Casimir bounds for Ni₈ as a gyroelongated triangular bipyramid

All 8 sites are Ni²⁺ (s = 1). H = Σ J Sᵢ·Sⱼ over 18 bonds (model values, cm⁻¹):
J = 8 on 1–2, 1–3, 1–4, 1–5, 2–3, 2–5, 2–6, 3–4, 3–6, 4–5, 4–6, 5–6
J = −8 on 1–7, 2–7, 3–7, 4–8, 5–8, 6–8
Bound E₀, the lowest of its 6561 energies, by splitting H into solvable pieces.

Bounds are rounded outwards (lower ones down, upper ones up). Gaps, the slack and its shares come from the printed numbers.

If H is a sum of pieces, E₀ is at least the sum of their lowest eigenvalues. S(A) sums the spins on the sites A, so S(A)² = Σ s(s+1) + 2Σ Sᵢ·Sⱼ. Two such spins of sizes a and b, coupled to c (written a ⊗ b → c), have S(A)·S(B) = [c(c+1) − a(a+1) − b(b+1)]/2. Images are under the 12 symmetries generated by (1 2)(4 6), (2 3)(4 5) and (1 5)(2 4)(3 6)(7 8).

Minimizing each bond, E₀ ≥ −12×8×1×(1 + 1) − 6×8×1×1 = −240. That would need S₁·S(2,3,4,5) = −4×2 = −8, below its minimum −5.

A star is a site with some of its neighbours. A linear program shares the couplings among stars:
  4 S₁·S(2,3,4,5) ≥ −4×1×(4 + 1) = −20 [6 images]
  −8 S₁·S₇ ≥ −8×1×1 = −8; likewise S₂·S₇, S₃·S₇, S₄·S₈, S₅·S₈ and S₆·S₈
Pairs in several pieces get their full J: 2×4 = 8 on 1–2, 1–4 (and pairs equivalent by symmetry). So E₀ ≥ −6×20 − 6×8 = −168. No weights do better: ⟨Sᵢ·Sⱼ⟩ = −1.5 on 1–2, 1–3, 2–3, 4–5, 4–6, 5–6; −1 on 1–4, 1–5, 2–5, 2–6, 3–4, 3–6; 1 on 1–7, 2–7, 3–7, 4–8, 5–8, 6–8 obeys all such inequalities at this energy. But it makes S(1,2,3)² = 6 + 2×(−3×1.5) = −3, below its minimum 0.

Adding triangles and tetrahedra:
  2 S(1,2,3)² ≥ 0; likewise S(4,5,6)²
  2 S(1,2,5)² ≥ 0; likewise S(1,3,4)², S(1,4,5)², S(2,3,6)², S(2,5,6)² and S(3,4,6)²
  −8 S₁·S₇ ≥ −8×1×1 = −8; likewise S₂·S₇, S₃·S₇, S₄·S₈, S₅·S₈ and S₆·S₈
Pairs in several pieces get their full J: 2×4 = 8 on 1–2, 1–4 (and pairs equivalent by symmetry). Subtract the squares' s(s+1) terms, 48×2 = 96. So E₀ ≥ −6×8 − 96 = −144. Bicliques such as S(1,6)·S(2,3,4,5) gain nothing.

S(A)², S(B)² and S(A)·S(B) commute, so mixed pieces are solvable too, bonded or not:
  −(8/9) S(7,8)·S(1…6) + (16/9) S(1…6)² is least at 2 ⊗ 0 → 2: −(8/9)×0 + (16/9)×0 = 0
  (8/9) S(1,4)·S(3,5) + (4/3) S(1,4)² is least at 1 ⊗ 2 → 1: (8/9)×(−3) + (4/3)×2 = 0 [6 images]
  −(16/3) S₇·S(1,2,3) + (4/3) S(1,2,3)² is least at 1 ⊗ 2 → 3: −(16/3)×2 + (4/3)×6 = −8/3 [2 images]
  −(16/9) S₁·S(6,7) + (4/9) S(6,7)² is least at 1 ⊗ 2 → 3: −(16/9)×2 + (4/9)×6 = −8/9 [6 images]
Pairs in several pieces get their full J: 32/9 + 8/3 + 2×8/9 = 8 on 1–2, 1–4; 32/9 − 2×16/9 = 0 on 1–6; −8/9 − 16/9 − 16/3 = −8 on 1–7; 8/9 − 8/9 = 0 on 1–8 (and pairs equivalent by symmetry). Subtract the squares' s(s+1) terms, 40×2 = 80. So E₀ ≥ −2×8/3 − 6×8/9 − 80 = −272/3.

Any state's mean energy bounds E₀ from above. A collinear state with 2, 4 down frustrates 1–3, 1–5, 2–7, 3–6, 4–8, 5–6 and gives −12×8 + 6×8 = −48. In a coupled state Sᵢ acts as gᵢS(A) (projection theorem), with g = 1 at first. Joining A to B adds the energy K times the product S(A)·S(B), where K = Σ J gᵢgⱼ over the bonds between them:
  Align S(1,6) to 2: g = 1/2.
  Align S(2,4) to 2: g = 1/2.
  Align S(3,5) to 2: g = 1/2.
  S₇ with S₈, 1 ⊗ 1 → 0: product (0 − 2 − 2)/2 = −2, K = 0, energy 0.
  S(2,4) with S(3,5), 2 ⊗ 2 → 2: product (6 − 6 − 6)/2 = −3, K = 4×8×(1/2)×(1/2) = 8, energy −24; g scales by 1/2 and 1/2.
  S(1,6) with S(2,3,4,5), 2 ⊗ 2 → 0: product (0 − 6 − 6)/2 = −6, K = 8×8×(1/4)×(1/2) = 8, energy −48.
So E₀ ≤ −24 − 48 = −72, with S = 0.

method | certified E₀ | relative gap to −80.817
18 bonds | ≥ −240.000 | 197%
+ 164 stars | ≥ −168.000 | 108%
+ 16 triangles and tetrahedra | ≥ −144.000 | 78%
+ 48 bicliques | ≥ −144.000 | 78%
15 pieces as above | ≥ −90.667 | 12%
SDP, ⟨O†O⟩ ≥ 0 for O linear in the spins (6 moments, <0.1 s) | ≥ −120.001 | 48%
SDP, O quadratic (59 moments, <0.1 s) | ≥ −85.074 | 5.3%
collinear | ≤ −48.000 | 41%
coupled | ≤ −72.000 | 11%
diagonalization (blocks ≤ 280, <0.1 s) | −80.818 to −80.817 | 0

Uncertified ⟨Sᵢ·Sⱼ⟩, averaged over images, in the ground state (coupled state in brackets): −0.390 (−0.750) on 1–2, −0.890 (−0.750) on 1–4, 0.404 (0.000) on 1–7. The last split's slack, −80.817 + 90.667 = 9.85, divides among its pieces by how far their means in that state (from unrounded correlations) exceed their minima:
piece | mean | minimum | share with images
(8/9) S(1,4)·S(3,5) + (4/3) S(1,4)² | 0.685 | 0 | 42%
−(16/3) S₇·S(1,2,3) + (4/3) S(1,2,3)² | −1.58 | −8/3 | 22%
−(16/9) S₁·S(6,7) + (4/9) S(6,7)² | −0.56 | −8/9 | 20%
−(8/9) S(7,8)·S(1…6) + (16/9) S(1…6)² | 1.58 | 0 | 16%

Diagonalization finds S = 0 for the ground state. It puts other total spins, led by 1, above −79.301, so at least 1.516 cm⁻¹ higher.